A lower bound on the ⁵S° energy of Pd⁴²⁺, starting from three moments of the distance between electrons

In Pd⁴²⁺, N = 4 electrons move around a fixed nucleus of charge Z = 46. In atomic units their nonrelativistic Hamiltonian is H = Σ h_i + Σ 1/r_ij, with h = −½∇² − Z/r and the second sum over the 6 pairs. We bound E, the lowest energy with total spin S = 2, orbital angular momentum L = 0 and odd parity, in the continuum and not just in a basis set. H conserves those and the z components of S and L, so we fix them all. States and levels of H always mean those of this sector. Working is shown rounded, but the final bounds have been verified in interval arithmetic from the exact integrals. Bounds on E are rounded outwards, and the windows between them come from the printed numbers. Some other working uses unrounded values, so its last digits may not match, and a number printed as zero may only be small.

Shells and pairs
The levels of h are −Z²/2n², which is −1058 for the K shell (1s) and −264.5 for the L shell (2s and 2p). Call everything orthogonal to them external, or X. There h ≥ −Z²/18 = −117.56. All the spins are parallel, so the K shell holds at most one electron. The lowest occupation of the shells is KL³, with a one-electron energy of −(7/8)Z² = −1851.5. Its only ⁵S° term comes from the configuration 1s 2p³.

The mean of any function of r₁₂ in a pair state is a combination of the direct and exchange radial integrals F^k and G^k of its k-th Legendre component. For Z = 1 these are:
integral | r₁₂ | 1/r₁₂ | 1/r₁₂²
F⁰(1s,2s) | 1007/162 | 17/81 | 0.09007
G⁰(1s,2s) | −896/19683 | 16/729 | 512/10935
F⁰(1s,2p) | 2549/486 | 59/243 | 0.08833
G¹(1s,2p) | −896/2187 | 112/2187 | 256/3645
F⁰(2s,2p) | 2001/256 | 83/512 | 17/420
G¹(2s,2p) | −837/256 | 45/512 | 3/56
F⁰(2p,2p) | 1815/256 | 93/512 | 11/210
F²(2p,2p) | −165/256 | 45/512 | 2/21

They scale as 1/Z, Z and Z². Here are the pair states at Z = 46, with the mean number of pairs that the ⁵S° term has in each.
pair | number | integrals | ⟨r₁₂⟩ | ⟨1/r₁₂⟩ | ⟨1/r₁₂²⟩
1s2s ³S | 0 | F⁰ − G⁰ | 0.1361 | 8.645 | 91.51
1s2p ³P° | 3 | F⁰ − (1/3)G¹ | 0.1170 | 10.38 | 137.4
2s2p ³P° | 0 | F⁰ − (1/3)G¹ | 0.1936 | 6.109 | 47.86
2p² ³P | 3 | F⁰ − (1/5)F² | 0.1569 | 7.547 | 70.53

The upper bound
Summed over the pairs, the repulsion is 3·10.38 + 3·7.547 = 53.79, so the hydrogenic state has the energy −1797.71. With Z − q in place of Z in its orbitals, it has −(7/8)(Z² − q²) + 1.169(Z − q). That is least at q = 0.668, and gives E ≤ −1798.09. Hydrogenic orbitals with the separate charges 45.9 for 1s and 44.6 for 2p give E ≤ −1798.43.

A first lower bound
Bazley's inequality says that 1/r₁₂ ≥ Π(Π r₁₂ Π)⁻¹Π for any projector Π on pair states. For each pair we may choose Π according to where the other electrons are, since that commutes with everything that acts on the pair. Take Π to project on the KL or LL pair states, whichever makes the number of K electrons 1, and Π = 0 if neither does. The resulting Hamiltonian conserves the occupation of the shells. With one K electron, each pair within the K and L shells keeps a repulsion of 1/⟨r₁₂⟩. All other pairs keep nothing.

In KL³ the repulsion kept is 3·8.548 + 3·6.372 = 44.76, which gives an energy of −1806.74. In KL²X, the K and L electrons must have spin 3/2. Of such terms, 1s 2s 2p ⁴P° keeps the least repulsion, 7.346 + 8.548 + 5.165 = 21.06. In the same way, each other occupation that occurs in the sector has a floor under its energy.
occupation | one-electron energy ≥ | lowest term | repulsion kept | floor
KL²X | −1704.56 | 1s 2s 2p ⁴P° | 21.06 | −1683.50
KLX² | −1557.61 | 1s 2s ³S | 7.35 | −1550.26
L⁴ | −1058.00 | – | 0 | −1058.00
L³X | −911.06 | – | 0 | −911.06
L²X² | −764.11 | – | 0 | −764.11
Of the remaining occupations that symmetry doesn't rule out, KX³ has the lowest floor, −1410.67.
Every floor is higher, so E ≥ −1806.74.

Spending the spare energy
The other occupations have energy to spare, and we can trade it for more repulsion in the lowest one. Write V = 1/r₁₂, W = Π(Π r₁₂ Π)⁻¹Π and Q = 1 − Π. Bazley's inequality loses Δ = ΠVΠ − W. For any operator Y, expanding (1 − r₁₂Y)†V(1 − r₁₂Y) ≥ 0 gives V ≥ Y + Y† − Y†r₁₂Y. With Y = (1 − τ)W + τVΠ, that is V ≥ ΠVΠ − (1 − τ)²Δ + τ(QVΠ + ΠVQ). The last term takes the pair out of Π, and we remove it by completing a square with any κ > 0:
V ≥ ΠVΠ − (1 − τ)²Δ − τ²σ²/κ − κQ, where σ² = ΠV²Π − (ΠVΠ)².
The best τ is Δκ/(Δκ + σ²), which recovers τΔ. In return, a pair that is outside Π now attracts with strength κ. We use this only where the other electrons' shells are those of KL³ less a pair in Π, with its own κ and τ for KL and LL pairs, and keep Bazley's inequality elsewhere.

For example, 1s2p ³P° has Δ = 10.38 − 1/0.1170 = 1.84 and σ² = 137.4 − 10.38² = 29.5. For small κ a class of pairs recovers about κΔ²/σ². Q can be divided as well. Let a pair with both electrons external pay κ′ in place of κ. If σ′² is the share of σ² that comes from such states, then σ²/κ becomes (σ² − σ′²)/κ + σ′²/κ′. Finding σ′² takes further exact integrals, beyond the three moments. Summed over the pairs:
pairs | Δ | σ² | σ′² | Δ²/σ²
KL | 5.51 | 88.6 | 27.8 | 0.34
LL | 3.52 | 40.7 | 22.9 | 0.30

Each other occupation pays for every pair whose removal leaves the same shells as removing a pair from KL³. Its spare energy, the height of its floor above −1806.74, has to cover both that payment and the gain in the bound.
occupation | spare energy | payment
KL²X | 123.2 | κ_KL + 2κ_LL
KLX² | 256.5 | κ′_LL
L⁴ | 748.7 | 6κ_KL
L³X | 895.7 | 3κ_KL
L²X² | 1043 | κ′_KL

The occupation with the least to spare for each payment is KL²X. A unit of its spare energy buys at first 0.34 from KL pairs or 0.30/2 = 0.15 from LL pairs, if κ′ = κ. We optimize the prices in several forms, to two digits, and note which occupation has the least left over.
form | κ_KL | κ_LL | κ′_KL | κ′_LL | least left over | gain
all equal | 38 | 38 | 38 | 38 | KL²X | 6.57
only KL pairs | 110 | 0 | 110 | 0 | KL²X | 4.80
only LL pairs | 0 | 60 | 0 | 60 | KL²X | 2.95
κ′ = κ in each class | 64 | 26 | 64 | 26 | KL²X | 6.84
all free | 67 | 24 | 1000 | 240 | KL²X | 7.55

The proof
KL pairs: σ²/κ is 60.8/67 + 27.8/1000 = 0.936, so take τ = 0.85 ≈ 5.51/(5.51 + 0.936). The loss is 0.15²·5.51 + 0.85²·0.936 = 0.800.
LL pairs: σ²/κ is 17.8/24 + 22.9/240 = 0.839, so take τ = 0.81 ≈ 3.52/(3.52 + 0.839). The loss is 0.19²·3.52 + 0.81²·0.839 = 0.677.
So KL³ keeps a repulsion of 53.79 − 1.48 = 52.31, for an energy of −1799.19. After paying, the lowest other floors are −1683.50 − 67 − 2·24 = −1798.50 for KL²X, −1550.26 − 240 = −1790.26 for KLX² and −764.11 − 1000 = −1764.11 for L²X².

Result
−1799.19 ≤ E ≤ −1798.43. The window of 0.76 is 1.4% of the hydrogenic state's repulsion, where Bazley's inequality alone left 8.31. For comparison, the hydrogenic 1s 2s 2p² ⁵P has a repulsion of 1.069Z, so with q = 0.611 its energy is at most −1802.64. That proves that the lowest ⁵S° state lies at least 3.45 above the lowest ⁵P state.